The ground-state spin of spins 2 on a 10-site fragment of the face-centred cubic lattice

All 10 sites have spin s = 2. H = Σ J Sᵢ·Sⱼ over 16 bonds:
J = 1 on 1–3, 1–4, 1–5, 2–4, 2–8, 3–5, 3–7, 3–9, 4–5, 4–8, 6–7, 6–8, 6–10, 7–9, 7–10, 8–10
Without diagonalizing, which total spin from 0 to 20 has the least energy E(S)? M is the total Sᶻ.

Bounds are rounded outwards (lower ones down, upper ones up). Differences and the percentage come from the printed bounds.

Lieb–Mattis fails on the loop 1–3–5–1, with its 3 antiferromagnetic bonds. A best collinear state turns 3, 4, 7, 8 down and frustrates 1–5, 3–7, 4–8, 6–10, for an energy −64 + 2×16 = −32 and |M| = 4. Others tie with it at |M| = 0.

S(A) sums the spins on the sites A, and a ⊗ b → c gives the sizes of two spins and of their sum. In a coupled state Sᵢ acts as gᵢS(A) (projection theorem), with g = 1 at first. Joining A to B adds the energy K times the product S(A)·S(B), where K = Σ J gᵢgⱼ over the bonds between them:
  Align S(2,6,10) to 6: g = 1/3, inner bonds 1×4 = 4.
  Align S(3,4) to 4: g = 1/2.
  S₁ with S₅, 2 ⊗ 2 → 3: product (12 − 6 − 6)/2 = 0, K = 1, energy 0; g scales by 1/2 and 1/2.
  S(1,5) with S(3,4), 3 ⊗ 4 → 1: product (2 − 12 − 20)/2 = −15, K = 4×1×(1/2)×(1/2) = 1, energy −15; g scales by (12 − 15)/2 = −3/2 and 5/2.
  S(2,6,10) with S₈, 6 ⊗ 2 → 4: product (20 − 42 − 6)/2 = −14, K = 3×1×(1/3) = 1, energy −14; g scales by (42 − 14)/20 = 7/5 and −2/5.
  S(1,3,4,5) with S₉, 1 ⊗ 2 → 1: product (2 − 2 − 6)/2 = −3, K = 1×(5/4) = 1.25, energy −3.75; g scales by (2 − 3)/2 = −1/2 and 3/2.
  S(1,3,4,5,9) with S(2,6,8,10), 1 ⊗ 4 → 5: product (30 − 2 − 20)/2 = 4, K = 1×(−5/8)×(7/15) + 1×(−5/8)×(−2/5) = −1/24, energy −1/6; g scales by (2 + 4)/30 = 1/5 and 4/5.
  S(1…6,8,9,10) with S₇, 5 ⊗ 2 → 3: product (12 − 30 − 6)/2 = −12, K = 1×(−1/8) + 2×1×(28/75) + 1×(3/10) = 553/600, energy −11.06.
So min E ≤ 4 − 15 − 14 − 3.75 − 1/6 − 11.06 < −39.976, with S = 3. A matrix-product state certifies E(4) ≤ −43.261. Any sector with a lower bound above that is out.

Split H − 4M into solvable pieces, whose minima add up to a lower bound. M′ is a piece's own M:
  0.25 S(1,3,5)² − 1.5M′ is least at spin 2: 0.25×6 − 1.5×2 = −1.5; likewise S(1,4,5)², S(6,7,10)² and S(6,8,10)²
  0.5 S(2,4,8)² − 1.5M′ is least at spin 1: 0.5×2 − 1.5×1 = −0.5; likewise S(3,7,9)²
  0.5 S(1,5)·S(3,4) − M′ is least at 4 ⊗ 4 → 1: 0.5×(−19) − 1×1 = −10.5; likewise S(6,10)·S(7,8)
Bonds in several pieces get their full J: 2×0.5 = 1 on 1–3, 1–5 (and bonds equivalent by symmetry). The pieces' fields total 2×1.5 + 1 = 4 on 1, 3…8, 10; 1.5 on 2, 9. The field missing on single spins costs at most 2×2.5×2 = 10. Subtract the squares' s(s+1) terms, 36. The sum is −4×1.5 − 2×0.5 − 2×10.5 − 10 − 36 = −74, so at M = S, E(S) ≥ −74 + 4S. That reaches −43.261 at S ≈ 7.68, and excludes S ≥ 8.

A moment bound minimizes ⟨H⟩ requiring only ⟨O†O⟩ ≥ 0 for spin polynomials O of a given degree (at degree 3, scalars and vectors on connected sites), and that S² acts as S(S+1) in the moments used. Optimality adds two facts about a sector's lowest state: ⟨[H, Sᵢ·Sⱼ×Sₖ]⟩ = 0, and ⟨[O, [H, O]]⟩ ≥ 0 for O = Σ c Sᵢ·Sⱼ. Certified bounds on E(S) (costs are for S = 4), with a dash where one wasn't run:
S | multiplets | degree 1 (11 moments, <0.1 s) ≥ | degree 2 (164, 0.1 s) ≥ | + optimality (164, 0.2 s) ≥ | + degree 3 (623, 0.8 s) ≥ | trial ≤
0 | 19,845 | −51.001 | −41.782 | – | – | –
1 | 56,925 | −51.501 | −42.373 | – | – | –
2 | 86,725 | −52.501 | −43.349 | −43.233 | – | –
3 | 106,050 | −53.486 | −44.055 | −43.936 | −43.459 | −42.988
4 | 113,706 | −53.955 | −44.093 | −43.961 | −43.452 | −43.261
5 | 110,529 | −53.885 | −43.333 | −43.214 | −42.779 | −42.651
6 | 98,945 | −53.077 | −41.655 | – | – | –
7 | 82,215 | −51.419 | −39.106 | – | – | –
The spins not listed are already excluded.

Degree 1 removes none; degree 2 removes S = 0, 1, 6 and 7; optimality removes S = 2 and 5; degree 3 removes none. E(4) is enclosed to 0.191 (0.44% of 43.261). The bounds don't decide between S = 3 and 4. The trial energy for S = 3 is 0.273 above that for 4, and E(3) is enclosed to 0.471.

Uncertified mean ⟨Sᶻᵢ⟩ at M = S = 4 in the last relaxation (trial state in brackets): 0.98 (1.00) on {1,5,6,10}, 1.81 (1.81) on {2,9}, −0.89 (−0.90) on {3,4,7,8}. Over all sites they add up to M, apart from rounding.